Forces and potentials from energy bounds for ¹A₁, ³B₂ and ¹B₂ in LiHe₂H⁶⁺ (T shape, R = 1.25 bohr)

Two electrons move in the continuum around fixed nuclei: He(1), He(2) and H are each a distance R from Li, with He(1) and He(2) opposite and H at right angles to them, where R = 1.25. In atomic units Ĥ = h₁ + h₂ + 1/r₁₂, with h = −∇²/2 − 3/r_Li − 2/r_He(1) − 2/r_He(2) − 1/r_H. Energies omit the nuclear repulsion, 3/1.25 + 2·6/1.25 + 2·2/1.7678 + 4/2.5 ≈ 15.863. The point group is C2v, with Li at (0, 0, −0.16), He(1) at (0, 1.25, −0.16), He(2) at (0, −1.25, −0.16) and H at (0, 0, 1.09). In each of the sectors ¹A₁ (totally symmetric), ³B₂ (transforming like y) and ¹B₂, the levels are E₀ ≤ E₁ ≤ …, with each multiplet counted once. What does an enclosure of E₀ prove about the exact state?

Bounds are rounded outwards (lower ones and ρ down, upper ones up), and the factor 2λ + 2c − s is rounded up. Relative widths come from the printed numbers.

Certified lower bounds on the levels of h include −8.546 (1a₁), −5.827 (1b₂), −5.227 (2a₁), −4.689 (3a₁), −3.175 (2b₂) and −2.897 (3b₂). Their sums bound the levels of Ĥ, as the repulsion is positive. Bazley's projection, 1/r₁₂ ≥ (Q r₁₂ Q)⁻¹ with Q spanned by the pairs of 37 orbitals, restores part of it:

sector | some low configurations without repulsion | Bazley's E₀ ≥ | Bazley's E₁ ≥
¹A₁ | (1a₁)² −17.092, 1a₁ 2a₁ −13.773, 1a₁ 3a₁ −13.235 | −15.546 | −12.863
³B₂ | 1a₁ 1b₂ −14.373, 1a₁ 2b₂ −11.721, 1a₁ 3b₂ −11.443 | −13.594 | −11.100
¹B₂ | 1a₁ 1b₂ −14.373, 1a₁ 2b₂ −11.721, 1a₁ 3b₂ −11.443 | −13.459 | −11.093

A normalized ψ of K correlated Gaussians has λ = ⟨Ĥ⟩ and r = (Ĥ − λ)ψ. Even with half its kinetic energy, h is certified to stay above −14.3. So with T the electrons' kinetic energy and any s > 0, Ĥ + c ≥ (T + s)/2 for c = 28.6 + s/2. Given ρ ≤ E₁ and μ ≥ ⟨r|(Ĥ + c)⁻¹|r⟩, the weighted Temple inequality bounds λ − E₀ by ε = μ(ρ + c)/(ρ − λ). Where Bazley's bound on E₀ is closer, ε is the distance to that. The part χ of ψ orthogonal to the exact state lies above ρ and has ⟨χ|Ĥ − E₀|χ⟩ ≤ ε, so ‖χ‖² ≤ b = ε/(ρ − λ) and ⟨χ|T|χ⟩ ≤ τ = 2ε + (2λ + 2c − s)b. By hydrogen's inequality ⟨χ|1/r|χ⟩ ≤ ‖χ‖‖∇χ‖, its 1/r₁₂ is at most √(bτ), and its Σ1/r over both electrons twice that. For an operator A ≥ 0, √⟨A⟩ obeys the triangle inequality, so the exact mean lies between the two values (√⟨ψ|A|ψ⟩ ± √⟨χ|A|χ⟩)², once the larger is divided by 1 − b. Each step is rounded outwards, with μ covering the rounding of λ, and each ± has one more unit in its last digit for the rounding of the root before it.

¹A₁ has ρ = −12.863, s = 5 and c = 31.1. Some smaller bases give:

K | λ | μ | ε | b | τ | √(T in ψ) ± √τ | exact T
32 | −15.3931 | 0.00275 | 0.0199 | 0.00787 | 0.248 | 2.690 ± 0.499 | [4.8, 10.3]
64 | −15.39402 | 0.000327 | 0.00236 | 0.000933 | 0.0294 | 2.690 ± 0.173 | [6.3, 8.3]
128 | −15.394131 | 3.02×10⁻⁵ | 0.000218 | 8.62×10⁻⁵ | 0.00272 | 2.6901 ± 0.0523 | [6.95, 7.53]

At K = 256 (100 s), λ = −15.3941407 and μ = 3.96×10⁻⁶. Rounding up, ε = 0.0000286, b = 0.0000286/2.5311407 = 1.13×10⁻⁵, τ = 2·0.0000286 + 26.42·1.13×10⁻⁵ = 0.000356 and √(bτ) = 6.35×10⁻⁵.

A | mean in ψ | its root ± √(bound in χ) | exact mean | relative width
T | 7.23677 | 2.6901 ± 0.0190 | [7.13, 7.34] | 2.9%
1/r₁₂ | 1.523647 | 1.23436 ± 0.00798 | [1.504, 1.544] | 2.6%
Σ1/r_Li | 5.25651 | 2.2927 ± 0.0114 | [5.20, 5.31] | 2.1%
Σ1/r_He(1) | 1.69019 | 1.3001 ± 0.0114 | [1.660, 1.721] | 3.6%
Σ1/r_H | 1.62426 | 1.2745 ± 0.0114 | [1.595, 1.654] | 3.6%

³B₂ has ρ = −11.1, s = 5 and c = 31.1. Some smaller bases give:

K | λ | μ | ε | b | τ | √(T in ψ) ± √τ | exact T
32 | −13.5610 | 0.00307 | 0.0250 | 0.0102 | 0.357 | 2.620 ± 0.599 | [4.0, 10.5]
64 | −13.56223 | 0.000365 | 0.00297 | 0.00121 | 0.0424 | 2.620 ± 0.207 | [5.8, 8.1]
128 | −13.562359 | 4.38×10⁻⁵ | 0.000356 | 0.000145 | 0.00508 | 2.6205 ± 0.0714 | [6.49, 7.25]

At K = 256 (110 s), λ = −13.5623740 and μ = 6.32×10⁻⁶. Rounding up, ε = 0.0000514, b = 0.0000514/2.4623740 = 2.09×10⁻⁵, τ = 2·0.0000514 + 30.08·2.09×10⁻⁵ = 0.000732 and √(bτ) = 0.000124.

A | mean in ψ | its root ± √(bound in χ) | exact mean | relative width
T | 6.86679 | 2.6205 ± 0.0272 | [6.72, 7.02] | 4.4%
1/r₁₂ | 0.77361 | 0.8796 ± 0.0113 | [0.753, 0.794] | 5.3%
Σ1/r_Li | 3.76546 | 1.9405 ± 0.0159 | [3.70, 3.83] | 3.5%
Σ1/r_He(1) | 2.12089 | 1.4563 ± 0.0159 | [2.074, 2.168] | 4.4%
Σ1/r_H | 1.42280 | 1.1928 ± 0.0159 | [1.385, 1.461] | 5.3%

¹B₂ has ρ = −11.093, s = 5 and c = 31.1. Some smaller bases give:

K | λ | μ | ε | b | τ | √(T in ψ) ± √τ | exact T
32 | −13.3983 | 0.00327 | 0.0284 | 0.0124 | 0.434 | 2.673 ± 0.660 | [4.0, 11.3]
64 | −13.39953 | 0.000409 | 0.00355 | 0.00154 | 0.0540 | 2.673 ± 0.234 | [5.9, 8.5]
128 | −13.399681 | 5.16×10⁻⁵ | 0.000448 | 0.000195 | 0.00683 | 2.6732 ± 0.0828 | [6.71, 7.60]

At K = 256 (110 s), λ = −13.3996978 and μ = 7.11×10⁻⁶. Rounding up, ε = 0.0000617, b = 0.0000617/2.3066978 = 2.68×10⁻⁵, τ = 2·0.0000617 + 30.41·2.68×10⁻⁵ = 0.000939 and √(bτ) = 0.000159.

A | mean in ψ | its root ± √(bound in χ) | exact mean | relative width
T | 7.14606 | 2.6732 ± 0.0308 | [6.98, 7.32] | 4.8%
1/r₁₂ | 0.90256 | 0.9500 ± 0.0128 | [0.878, 0.928] | 5.5%
Σ1/r_Li | 3.86875 | 1.9669 ± 0.0180 | [3.79, 3.94] | 3.9%
Σ1/r_He(1) | 2.10504 | 1.4509 ± 0.0180 | [2.05, 2.16] | 5.2%
Σ1/r_H | 1.42188 | 1.1924 ± 0.0180 | [1.379, 1.466] | 6.1%

The total energy E is E₀ ∈ [λ − ε, λ] plus the centres' own [15.8627, 15.8628]. The virial theorem gives the force on a uniform stretch, −R dE/dR = E + ⟨T⟩:

state | E | E + ⟨T⟩ | dE/dR | the frame tends to
¹A₁ | [0.4685, 0.4687] | [7.5985, 7.8087] | [−6.25, −6.07] | expand
³B₂ | [2.3002, 2.3005] | [9.0202, 9.3205] | [−7.46, −7.21] | expand
¹B₂ | [2.4629, 2.4632] | [9.4429, 9.7832] | [−7.83, −7.55] | expand

The exact means are ordered (with chains of overlapping ones in braces) as follows.
T: {³B₂, ¹B₂, ¹A₁}, where ³B₂ lies below ¹A₁
1/r₁₂: ³B₂ < ¹B₂ < ¹A₁
Σ1/r_Li: {³B₂, ¹B₂} < ¹A₁
Σ1/r_He(1): ¹A₁ < {¹B₂, ³B₂}
Σ1/r_H: {¹B₂, ³B₂} < ¹A₁